Bounds on the lowest ²Σ⁺ and ⁴Σ⁺ levels of Li₂H⁴⁺ (line with spacings R and 2R, R = 1 bohr)

Three electrons move in the continuum around fixed nuclei: Li(1), H and Li(2) lie on a line in that order, with spacings R and 2R, where R = 1. In atomic units Ĥ = h₁ + h₂ + h₃ + 1/r₁₂ + 1/r₁₃ + 1/r₂₃, with h = −∇²/2 − 3/r_Li(1) − 1/r_H − 3/r_Li(2). Energies omit the nuclear repulsion, 3/1 + 3/2 + 9/3 = 7.5. The point group is C∞v, of whose rotations about the z axis only multiples of 45° are used to sort the states. In each of the sectors ²Σ⁺ (totally symmetric) and ⁴Σ⁺, the levels are E₀ ≤ E₁ ≤ …, with each multiplet counted once. Enclose E₀.

Bounds are rounded outwards (lower ones and ρ down, upper ones up). Percentage gaps come from the printed numbers.

The simplest bound unites the centres. With the hydrogen-like g_A = −∇²/2 − 7/r_A, h = (3/7)g_Li(1) + (1/7)g_H + (3/7)g_Li(2), so dropping the repulsion and filling each g's shells gives at least −55.125 for doublets (1s² 2s) and −36.75 for quartets (1s 2s 2p). The states of h below −1.21 are counted by the eigenvalues above 1 of its Birman–Schwinger kernel. Expanding that in 1950 Sturmians, with a bound on the rest, shows that eigenvalue number 27 is at most 0.987, so there are only 26: 10×σ + 5×π + 2×δ + φ. Gaussian orbitals |i⟩ approximate those, and 5×σ + 3×π more allow for correlation. Bounds on their residuals prove h ≥ Σ eᵢ|i⟩⟨i| − 1.21(1 − P), where P projects on all 37. These are the main ones used below, with their radius about the centre of charge, their mean inverse distance from each kind of centre (which shows where they sit) and their e:

orbital | √⟨r²⟩ | ⟨1/r_Li(1)⟩ | ⟨1/r_H⟩ | ⟨1/r_Li(2)⟩ | e
1σ | 1.47 | 2.95 | 1.09 | 0.34 | −6.551
2σ | 1.64 | 0.34 | 0.51 | 2.98 | −6.012
3σ | 1.14 | 0.97 | 1.46 | 0.60 | −3.775
1π | 1.74 | 0.75 | 0.76 | 0.45 | −2.893
4σ | 2.2 | 0.74 | 0.74 | 0.47 | −2.514
5σ | 2.1 | 0.67 | 0.64 | 0.71 | −2.299
6σ | 2.7 | 0.40 | 0.40 | 0.74 | −2.231
1δ | 2.5 | 0.43 | 0.48 | 0.39 | −1.833
1φ | 3.4 | 0.31 | 0.33 | 0.30 | −1.244

Without repulsion a configuration has its bare energy, the sum of its e. Bazley's projection restores part of the repulsion: by Cauchy–Schwarz, 1/r₁₂ is at least the operator that is (Q r₁₂ Q)⁻¹ on a set Q of orbital pairs and 0 elsewhere. One use of it is to split Ĥ into pairs, as half the sum of hᵢ + hⱼ + 2/rᵢⱼ. Each term is then above −11.872 (³Σ⁺) as a triplet and −11.872 (¹Σ⁺) as a singlet. That gives (3/4)(−11.872 − 11.872) ≥ −17.808 for doublets, which have on average 3/2 pairs of each kind, and (3/2)(−11.872) ≥ −17.808 for quartets, whose three pairs are all triplets. With the three projected repulsions kept together, a state with an electron outside P is only known to lie above the other two electrons' bound plus that electron's −1.21. That is a ceiling on the bounds, at −12.217 − 1.21 = −13.427 for doublets and −12.216 − 1.21 = −13.426 for quartets. With all pairs in Q, the sectors with the lowest bounds are:

sector | lowest configuration | bare | configurations | E₀ ≥
²Σ⁺ | (1σ)² 2σ | −6.551 − 6.551 − 6.012 = −19.114 | 2317 | −16.854
²Π | (1σ)² 1π | −6.551 − 6.551 − 2.893 = −15.995 | 3012 | −14.045
²Δ | (1σ)² 1δ | −6.551 − 6.551 − 1.833 = −14.935 | 1999 | ceiling
²Φ | (1σ)² 1φ | −6.551 − 6.551 − 1.244 = −14.346 | 1206 | ceiling
⁴Σ⁺ | 1σ 2σ 3σ | −6.551 − 6.012 − 3.775 = −16.338 | 962 | −14.745
⁴Π | 1σ 2σ 1π | −6.551 − 6.012 − 2.893 = −15.456 | 1404 | −14.051
⁴Δ | 1σ 2σ 1δ | −6.551 − 6.012 − 1.833 = −14.396 | 914 | ceiling
⁴Φ | 1σ 2σ 1φ | −6.551 − 6.012 − 1.244 = −13.807 | 543 | ceiling

The next bare energies in ²Σ⁺ are 1σ (2σ)² at −18.575, (1σ)² 3σ at −16.877 and 1σ 2σ 3σ at −16.338. The next bare energies in ⁴Σ⁺ are 1σ 2σ 4σ at −15.077, 1σ 2σ 5σ at −14.862 and 1σ 2σ 6σ at −14.794. With Q limited to pairs of the lowest orbitals (59 s in all), the ceiling and the first two levels' bounds are:

orbitals | ²Σ⁺ ceiling | E₀ ≥ | E₁ ≥ | ⁴Σ⁺ ceiling | E₀ ≥ | E₁ ≥
2 | −13.436 | −17.086 | −16.543 | −13.435 | −16.001 | −14.740
3 | −13.432 | −17.043 | −16.517 | −13.431 | −14.878 | −14.736
5 | −13.432 | −17.040 | −16.516 | −13.431 | −14.878 | −14.736
8 | −13.431 | −17.027 | −16.505 | −13.430 | −14.846 | −14.520
11 | −13.430 | −16.992 | −16.464 | −13.428 | −14.795 | −13.837
19 | −13.430 | −16.989 | −16.462 | −13.428 | −14.793 | −13.835
26 | −13.429 | −16.978 | −16.450 | −13.428 | −14.784 | −13.824
32 | −13.428 | −16.952 | −16.415 | −13.427 | −14.768 | −13.815
37 | −13.427 | −16.854 | −16.313 | −13.426 | −14.745 | −13.794

For a normalized ψ of K symmetrized correlated Gaussians, λ = ⟨Ĥ⟩ is an upper bound and r = (Ĥ − λ)ψ is the residual. If λ < ρ ≤ E₁, then (Ĥ − E₀)(Ĥ − ρ) ≥ 0, which gives Temple's E₀ ≥ λ − ‖r‖²/(ρ − λ). Even with half its kinetic energy, h is certified to stay above −13.1. So with T the electrons' kinetic energy and any s > 0, Ĥ + c ≥ (T + s)/2 for c = 39.3 + s/2. Dividing the product by Ĥ + c discounts the residual's short wavelengths, and gives the weighted bound E₀ ≥ λ − μ(ρ + c)/(ρ − λ) for a certified μ ≥ 2⟨r|(T + s)⁻¹|r⟩. Both norms are rounded up far enough to cover the rounding of λ.

²Σ⁺ has ρ = −16.313, s = 10 and c = 44.3:

K | λ | ‖r‖² | μ | Temple's bound | weighted bound | seconds
4 | −16.423 | 52.8 | 0.463 | −496.5 | −134.223 | 0.3
8 | −16.609 | 35.9 | 0.158 | −137.9 | −31.549 | 0.7
16 | −16.682 | 22.3 | 0.0493 | −77.2 | −20.422 | 1.6
32 | −16.702 | 12.2 | 0.0135 | −48.1 | −17.674 | 3.9
64 | −16.708 | 6.99 | 0.00333 | −34.5 | −16.944 | 13
128 | −16.7095 | 3.10 | 0.000673 | −24.53 | −16.7571 | 42
256 | −16.70979 | 1.63 | 0.000117 | −20.82 | −16.71805 | 160

In the last row ρ − λ = 0.39679, so the weighted bound subtracts 0.000117·27.987/0.39679 ≤ 0.00826.

⁴Σ⁺ has ρ = −13.794, s = 10 and c = 44.3:

K | λ | ‖r‖² | μ | Temple's bound | weighted bound | seconds
4 | −14.372 | 42.8 | 0.416 | −88.5 | −36.328 | 0.3
8 | −14.578 | 32.6 | 0.170 | −56.2 | −21.193 | 0.7
16 | −14.661 | 23.9 | 0.0884 | −42.3 | −17.772 | 1.6
32 | −14.702 | 14.6 | 0.0280 | −30.8 | −15.643 | 3.9
64 | −14.715 | 8.17 | 0.00777 | −23.59 | −14.973 | 11
128 | −14.7184 | 3.98 | 0.00156 | −19.03 | −14.7699 | 36
256 | −14.7190 | 2.10 | 0.000319 | −16.99 | −14.7296 | 160

In the last row ρ − λ = 0.9250, so the weighted bound subtracts 0.000319·30.506/0.9250 ≤ 0.0106.

Here are the lower bounds together. In brackets is each one's gap to the best upper bound, relative to the ionization energy (the ion's ground energy, from a separate trial function, less this level's upper bound: −12.211 + 16.709 = 4.498 for ²Σ⁺) and the mean electron repulsion (1.579 for ⁴Σ⁺).

method | ²Σ⁺ | ⁴Σ⁺
united centres | −55.125 (854%) | −36.75 (1395%)
bare | −19.114 (53%) | −16.338 (103%)
pairs | −17.808 (24%) | −17.808 (196%)
Bazley, 37 orbitals | −16.854 (3.2%) | −14.745 (1.6%)
Temple | −20.82 (91%) | −16.99 (144%)
weighted | −16.71805 (0.18%) | −14.7296 (0.67%)
E₀ ∈ | [−16.71805, −16.70979] | [−14.7296, −14.7190]

⁴Σ⁺ − ²Σ⁺ is in [1.98019, 1.99905], and the first row whose bound on ⁴Σ⁺ proves that order is "bare". Adding 7.5 for the centres puts ²Σ⁺ above −9.219, at least 2.503 above separated ground-state Li⁺ + Li²⁺ + H⁺ (at most −(3 − 5/16)² − 9/2 ≤ −11.722, by a screened 1s² trial function). Adding 7.5 for the centres puts ⁴Σ⁺ above −7.230, at least 2.270 above separated ground-state Li²⁺ + Li²⁺ + H (−9/2 − 9/2 − 1/2 = −9.5). The lowest doublet is ²Σ⁺, as the same methods give ²Π ≥ −14.045 and at least −13.427 in every other sector. The lowest quartet is ⁴Σ⁺, as the same methods give ⁴Π ≥ −14.051 and at least −13.426 in every other sector. The last trial functions have these means, which are not bounds (Σ runs over the electrons or their pairs, and equivalent centres are averaged):

state | kinetic energy | r₁₂ | Σ1/rᵢⱼ | Σ1/r_Li(1) | Σ1/r_H | Σ1/r_Li(2)
²Σ⁺ | 11.735 | 2.26 | 2.251 | 5.633 | 2.714 | 3.694
⁴Σ⁺ | 10.894 | 2.26 | 1.579 | 4.171 | 2.921 | 3.919